A particle in a convex quadrilateral

The vertices are A(0, 0), B(3, 0), C(5, 2) and D(3, 3). Bound the lowest eigenvalue λ of the continuum −∇² with hard walls.

Bounds are rounded outwards (lower ones down, upper ones up), and mean energies are rounded up. Gaps and errors come from the printed bounds.

Each side has a linear function d that vanishes on it, and a point's distance from it is d/|∇d|.

side | function | length | value at (3, 3/2) | length/distance
AB | d₁ = y | 3 | 3/2 | 2
BC | d₂ = y + 3 − x | 2√2 | 3/2 | 8/3
CD | d₃ = 9 − x − 2y | √5 | 3 | 5/3
DA | d₄ = x − y | 3√2 | 3/2 | 4

The area is S = 7.5, the perimeter P = 12.30714, and the last column adds up to Q = 10.333. As d₂ + d₄ = 3, the inradius is R ≤ 3/(√2 + √2) ≤ 1.061. With j = 2.4048255… the first zero of J₀, the classical inequalities for convex regions give:

name | inequality | bound
Hersch | λ ≥ (π/2R)² | 2.191
Makai | λ ≥ (πP/4S)² | 1.661
Faber–Krahn | λ ≥ πj²/S | 2.422
Pólya–Szegő | λ ≤ j²Q/2S | 3.984
Pólya | λ ≤ (πP/2S)² | 6.645

Next, |∇ψ|² = (1/13)(2∂xψ + 3∂yψ)² + (1/13)(3∂xψ − 2∂yψ)². The longest chords in these directions are 1×(2, 3) (between D and (1, 0)) and (3/5)×(3, −2) (between D and (24/5, 9/5)). On a chord t×v, the squared derivative along v costs at least π²/t², so λ ≥ π²(1/13 + 25/117) ≥ 2.868.

Barta's bound is the infimum of −∇²φ/φ for a positive φ. With φ = d₁^0.3 d₂^0.8 d₃^0.5 d₄^0.9 that ratio is

0.21/d₁² + 0.32/d₂² + 1.25/d₃² + 0.18/d₄² − 0.48/(d₁d₂) + 0.6/(d₁d₃) + 0.54/(d₁d₄) + 0.8/(d₂d₃) + 2.88/(d₂d₄) − 0.9/(d₃d₄).

Exact Bernstein coefficients on 11 triangles show it to be at least 1.85. At (2.9, 1.4), where d = (1.4, 1.5, 3.3, 1.5), it is 1.862. This bound is below Faber–Krahn's.

Crouzeix–Raviart elements prove λ₂ ≥ 5.75, so Temple's bound is mean − variance/(5.75 − mean). The trial states are d₁d₂d₃d₄ times a polynomial. The mean energy and variance below belong to the polynomial that is best for Temple, and Rayleigh's upper bound has its own.

degree | terms | mean | variance | Temple | Rayleigh | gap/Rayleigh | time
0 | 1 | 3.639 | 8.10 | no bound | 3.639 | – | 6 ms
1 | 3 | 3.3094 | 2.252 | 2.386 | 3.304 | 28% | 8 ms
2 | 6 | 3.249 | 1.465 | 2.663 | 3.208 | 17% | 10 ms
4 | 15 | 3.455 | 1.06 | 2.993 | 3.165 | 5.4% | 20 ms
6 | 28 | 3.790 | 1.406 | 3.072 | 3.161 | 2.8% | 30 ms
8 | 45 | 3.793 | 1.366 | 3.094 | 3.15995 | 2.1% | 40 ms

Lehmann–Goerisch with 461 quintic finite-element functions gives 3.159330 ≤ λ ≤ 3.159336. Measured from the latter, Temple's error at degree 8 is about 110 times Rayleigh's. At B, with 135.0°, ψ grows as r^1.33, but these polynomials as r².